Local energies of the spin-1 XXZ chain with a field along z

Each site n ∈ ℤ has a spin Sₙ of length 1 (ħ = 1), and

H = Σₙ [SˣₙSˣₙ₊₁ + SʸₙSʸₙ₊₁ + 3 SᶻₙSᶻₙ₊₁ − Sᶻₙ].

Bound the ground-state energy per site, e, by Barta's inequality with Jastrow functions.

Bounds are rounded outwards (lower ones down, upper ones and ⟨H⟩ up), but a fraction's decimal after ≈ is rounded to the nearest. Gaps come from the printed bounds.

Turning S₁, S₃, … by π about z leaves no positive off-diagonal element. The ground state is then nonnegative, so for any ψ > 0, e is an average of the local energy Hψ/ψ per site over configurations, and at least its minimum. For spins of length s and z component m, put ψ = φ Π √binomial(2s, s + m). A step from m to m ± 1 then contributes s ∓ m in place of a square root. In patterns, +, 0 and − are m = 1, 0 and −1.

For φ = 1 the local energy is 2 on the repeated pattern +, −1 on 0, 4 on −, −1.5 on +0, −5 on +−, −3.25 on +0+− and −2.75 on +−0−, and a search of all patterns finds nothing lower than −5.

For φ = Πₙ u^((Sᶻₙ)²), lowering Sᶻₙ and raising Sᶻₙ₊₁ multiplies φ by u^(−2Sᶻₙ + 2Sᶻₙ₊₁ + 2) (with the values before the move).

pattern | local energy | at u = 7/4
+ | 2 | 2.0000
0 | −u² | −3.0625
− | 4 | 4.0000
+0 | −1.5 | −1.5000
+− | −3 − 2u⁻² | −3.6531
+0+− | −2.25 − u⁻² | −2.5765

Each piece of the local energy depends on at most two consecutive spins, so a configuration is a path through overlapping words, and the lowest is a cycle. The table shows a few, including the lowest from a search of them all, the pattern +−, so e ≥ −179/49 ≈ −3.6531. In units of 1/784, the pieces that depend on a word's last spin and on none later add up to 1568 on ++, −784 on +0, −2080 on +−, −1568 on 0+, −2401 on 00, 0 on 0−, −3648 on −+, −784 on −0, 3136 on −−. With V equal to 0 on +, 0 on 0, −784 on −, adding V(word without its first spin) − V(word without its last) brings each to −2864 or more.

For φ = Πₙ u^(SᶻₙSᶻₙ₊₁), lowering Sᶻₙ and raising Sᶻₙ₊₁ multiplies φ by u^(−Sᶻₙ₋₁ + Sᶻₙ − Sᶻₙ₊₁ + Sᶻₙ₊₂ − 1).

pattern | local energy | at u = 3/7
+ | 2 | 2.0000
0 | −u⁻¹ | −2.3333
− | 4 | 4.0000
+0 | −0.5 − u | −0.9286
+− | −3 − 2u³ | −3.1574
+00− | −0.75 − 0.125u⁻³ − 1.125u | −2.8201
++0−−0 | 1 − (2/3)u⁻² | −2.6296
+00−00 | −2/3 − (1/6)(u⁻³ + u) | −2.8554

With words of four spins, the search finds no cycle below the pattern +−, so e ≥ −1083/343 ≈ −3.1574.

For φ = Πₙ u^((Sᶻₙ)²) v^(SᶻₙSᶻₙ₊₁) w^(SᶻₙSᶻₙ₊₂), lowering Sᶻₙ and raising Sᶻₙ₊₁ multiplies φ by u^(−2Sᶻₙ + 2Sᶻₙ₊₁ + 2) v^(−Sᶻₙ₋₁ + Sᶻₙ − Sᶻₙ₊₁ + Sᶻₙ₊₂ − 1) w^(−Sᶻₙ₋₂ + Sᶻₙ₋₁ − Sᶻₙ₊₂ + Sᶻₙ₊₃).

pattern | local energy | at u = 4/3, v = 5/7, w = 4/3
+ | 2 | 2.0000
0 | −u²v⁻¹ | −2.4889
− | 4 | 4.0000
+0 | −0.5 − vw⁻² | −0.9018
+− | −3 − 2u⁻²v³w⁻⁴ | −3.12972
++0− | −0.5 − 0.5u⁻²w² − 0.25v⁻²w⁴ | −2.5486
+00− | −0.75 − 0.5(u⁻²v + vw⁻²) − 0.125(u²v⁻³w⁴ + u²vw⁻⁴) | −3.1292

With words of six spins, the search finds no cycle below the pattern +−, so e ≥ −3.1298.

A matrix-product state of bond dimension 32 gives e ≤ −3.1127. Each row below optimizes one factor for every product of z components of its type, but for the conserved total, whose factor affects only ⟨H⟩ and is tuned for that. The factors printed above were simplified, so a row of the same type can do better. A gap is the distance to −3.1127 as a fraction of |e| ≈ 3.1127.

products | factors | e ≥ | gap | some lowest patterns | ⟨H⟩ in ψ | time without ⟨H⟩
one site | 1 | −3.562 | 14% | 0, +− | −0.754 | 0.01 s
pairs, distance ≤ 1 | 2 | −3.139 | 0.84% | +−, ++0−−0, +00−00 | −2.642 | 0.03 s
pairs, distance ≤ 2 | 3 | −3.1297 | 0.55% | +−, +00−, +−00 | −2.321 | 0.03 s
pairs, distance ≤ 3 | 4 | −3.124 | 0.36% | +−, ++−+−−, +++0−−0 | −2.803 | 0.08 s
pairs, distance ≤ 4 | 5 | −3.1222 | 0.31% | +−, ++−+−−, +00−+− | not computed | 0.5 s
degree ≤ 4, distance ≤ 2 | 13 | −3.125 | 0.40% | 0, +−, ++−− | −2.497 | 0.04 s
degree ≤ 4, distance ≤ 3 | 26 | −3.1145 | 0.058% | +−, +++−−−, ++−+−− | −3.003 | 3 s

So local energies and that state give −3.1145 ≤ e ≤ −3.1127. The lower bound comes from the optimized factors of the row “degree ≤ 4, distance ≤ 3”, by a separate certificate that is not printed. For comparison, locally translation-invariant density matrices on five spins give e ≥ −3.1144 (0.4 s). Altogether, with those density matrices, −3.1144 ≤ e ≤ −3.1127.